One electron on the bare nuclei of C₃H₆O₂ (SMILES COC(C)=O)

The 11 nuclei of C₃H₆O₂ are fixed by this idealized Z-matrix, in bohr and degrees:
C1
O2 C1 2.7
C3 O2 2.55 C1 114
C4 C3 2.85 O2 110 C1 180
O5 C3 2.3 O2 126 C1 0
H6 C1 2.05 O2 111 C3 60
H7 C1 2.05 O2 111 C3 −60
H8 C1 2.05 O2 108 C3 180
H9 C4 2.05 C3 109 O2 180
H10 C4 2.05 C3 110 O2 −60
H11 C4 2.05 C3 110 O2 60
One nonrelativistic electron in ℝ³ has H = −½Δ − Σ Zᵢ/rᵢ in atomic units. We enclose the deepest levels of this ion, C₃H₆O₂³⁹⁺.

Bounds are rounded outwards (lower ones down, upper ones up). Percentages come from the printed numbers.

Near a nucleus Z, the other 10 attract by Φ + U₁ + U₂ + …, where the multipole Uₗ has the angular mean square (Mₗrˡ)²/(2l+1), so M₁ is the field. Its 1s level should be near e = −Z²/2 − Φ. Distances are shown rounded, but all sums use them unrounded.
C1: Φ = 8/2.7 + 6/4.40 + 6/6.92 + 8/5.04 + 3×1/2.05 + 1/8.40 + 2×1/7.49 ≈ 8.631, so e ≈ −26.631. The fields, 1.1 from O2, 0.32 from O5, 0.31 from C3, 0.24 from H6 and 6 more, combine to M₁ = 1.52; M₂ = 0.370 and M₃ = 0.246.
O2: Φ = 6/2.7 + 6/2.55 + 6/4.43 + 8/4.32 + 2×1/3.93 + 1/3.86 + 1/6.17 + 2×1/4.94 ≈ 9.116, so e ≈ −41.116. The fields, 0.92 from C3, 0.82 from C1, 0.43 from O5, 0.31 from C4 and 6 more, combine to M₁ = 1.48; M₂ = 0.529 and M₃ = 0.224.
C3: Φ = 6/4.40 + 8/2.55 + 6/2.85 + 8/2.3 + 2×1/4.96 + 1/6.12 + 1/4.02 + 2×1/4.04 ≈ 11.394, so e ≈ −29.394. The fields, 1.5 from O5, 1.2 from O2, 0.74 from C4, 0.31 from C1 and 6 more, combine to M₁ = 0.717; M₂ = 0.821 and M₃ = 0.452.
C4: Φ = 6/6.92 + 8/4.43 + 6/2.85 + 8/4.55 + 2×1/7.59 + 1/8.29 + 3×1/2.05 ≈ 8.384, so e ≈ −26.384. The fields, 0.74 from C3, 0.41 from O2, 0.39 from O5, 0.24 from H9 and 6 more, combine to M₁ = 1.36; M₂ = 0.282 and M₃ = 0.209.
O5: Φ = 6/5.04 + 8/4.32 + 6/2.3 + 6/4.55 + 2×1/5.01 + 1/7.05 + 1/4.80 + 2×1/5.87 ≈ 8.058, so e ≈ −40.058. The fields, 1.1 from C3, 0.43 from O2, 0.29 from C4, 0.24 from C1 and 6 more, combine to M₁ = 2.00; M₂ = 0.597 and M₃ = 0.223.

Cutting space into disjoint balls and their exterior, with Neumann conditions, lowers every level. For a nucleus alone in a ball of radius d, the slopes of hydrogen's regular s and p solutions at Zd give floors, in units of Z²: O (d = 0.7) has its first two levels above −0.503×64 and −0.181×64; C (d = 0.8) has its first two levels above −0.509×36 and −0.193×36; H (d = 0.6) has no level under −2.557. In C3's ball the others attract by at most Σ Z/(distance − 0.8) ≈ 6/3.60 + 8/1.75 + 6/2.05 + 8/1.5 + 2×1/4.16 + 1/5.32 + 1/3.22 + 2×1/3.24, which rounds up to 16.1. The exterior's potential is harmonic, so it is lowest on some ball's surface. For each ball, here are that attraction, the floors under its first two levels, and the floor under the potential on its surface.
ball | others | first | second | surface
C1 | 11.6 | −30.0 | −18.6 | −19.1
O2 | 11.7 | −43.9 | −23.3 | −23.2
C3 | 16.1 | −34.5 | −23.1 | −23.6
C4 | 11.1 | −29.5 | −18.1 | −18.6
O5 | 10.2 | −42.4 | −21.8 | −21.7
H6 (the worst H) | 11.8 | −14.4 | – | −13.5
So at most 5 levels lie under ρ = −23.6, set by C3's surface, and the ground energy is at least −43.9, against −800 for the united atom.

With that count, Temple's lower bound lies about σ²/(−23.6 − e) under the energy of a trial function with variance σ². A plain 1s has σ² ≈ M₁²/Z² + 9M₂²/2Z⁴ + 45M₃²/Z⁶. The factor 1 + Σ Uₗ(1/(lZ²) + r/((l+1)Z)), over l ≤ L, cancels those multipoles and gains about 9M₁²/4Z⁴ + 15M₂²/2Z⁶ + 525M₃²/8Z⁸.
C1: σ² ≈ 1.52²/36 + 0.370²/288 + 0.246²/1037 ≈ 0.065, and with every remainder bounded it is at most 0.066, costing 0.066/3.03 = 0.022. Polarizing gains 0.0040 + 2.2×10⁻⁵ + 2.4×10⁻⁶, and leaves σ² ≤ 0.0011, 0.00026, 0.00018 for L = 1, 2, 3.
O2: σ² ≈ 1.48²/64 + 0.529²/910 + 0.224²/5825 ≈ 0.035, and with every remainder bounded it is at most 0.035, costing 0.035/17.5 = 0.0020. Polarizing gains 0.0012 + 8.0×10⁻⁶ + 2.0×10⁻⁷, and leaves σ² ≤ 0.00035, 2.3×10⁻⁵, 1.2×10⁻⁵ for L = 1, 2, 3.
C3: σ² ≈ 0.717²/36 + 0.821²/288 + 0.452²/1037 ≈ 0.017, and with every remainder bounded it is at most 0.018, costing 0.018/5.79 = 0.0031. Polarizing gains 0.00089 + 0.00011 + 8.0×10⁻⁶, and leaves σ² ≤ 0.0028, 0.00030, 4.4×10⁻⁵ for L = 1, 2, 3.
C4: σ² ≈ 1.36²/36 + 0.282²/288 + 0.209²/1037 ≈ 0.052, and with every remainder bounded it is at most 0.053, costing 0.053/2.78 = 0.019. Polarizing gains 0.0032 + 1.3×10⁻⁵ + 1.7×10⁻⁶, and leaves σ² ≤ 0.00066, 0.00017, 0.00012 for L = 1, 2, 3.
O5: σ² ≈ 2.00²/64 + 0.597²/910 + 0.223²/5825 ≈ 0.063, and with every remainder bounded it is at most 0.063, costing 0.063/16.5 = 0.0038. Polarizing gains 0.0022 + 1.0×10⁻⁵ + 1.9×10⁻⁷, and leaves σ² ≤ 0.00060, 5.3×10⁻⁵, 4.0×10⁻⁵ for L = 1, 2, 3.

Lehmann's method treats the 5 functions together: if (H−λ)(H−ρ) is negative on the span of m of them, m levels lie between λ and ρ. Terms between sites are bounded by Cauchy–Schwarz. This and Ritz's upper bounds take 0.7 s of interval arithmetic. The table has each level's enclosure without polarization, its widths before rounding as L grows, and the best enclosure.
level | near | L=0 | widths at L=1, 2, 3 | best | width/Φ
1 | O2 | [−41.1178, −41.1157] | 2×10⁻⁵, 1×10⁻⁶, 6×10⁻⁷ | [−41.1169641, −41.1169634] | 8×10⁻⁶%
2 | O5 | [−40.0620, −40.0580] | 4×10⁻⁵, 3×10⁻⁶, 2×10⁻⁶ | [−40.060291, −40.060288] | 4×10⁻⁵%
3 | C3 | [−29.3968, −29.3937] | 0.0005, 5×10⁻⁵, 9×10⁻⁶ | [−29.394806, −29.394796] | 9×10⁻⁵%
4 | C1 | [−26.653, −26.630] | 0.0003, 8×10⁻⁵, 5×10⁻⁵ | [−26.63491, −26.63485] | 0.0007%
5 | C4 | [−26.403, −26.383] | 0.0002, 6×10⁻⁵, 4×10⁻⁵ | [−26.38723, −26.38718] | 0.0006%

The O levels spread over at least 1.05, from O2 up to O5. The C levels spread over at least 3.00, from C3 up to C4. To more digits C1's e is in [−26.6307853, −26.6307852], so level 4 lies between 0.00406 and 0.00413 below it. The balls' −43.9 was 6.8% too low.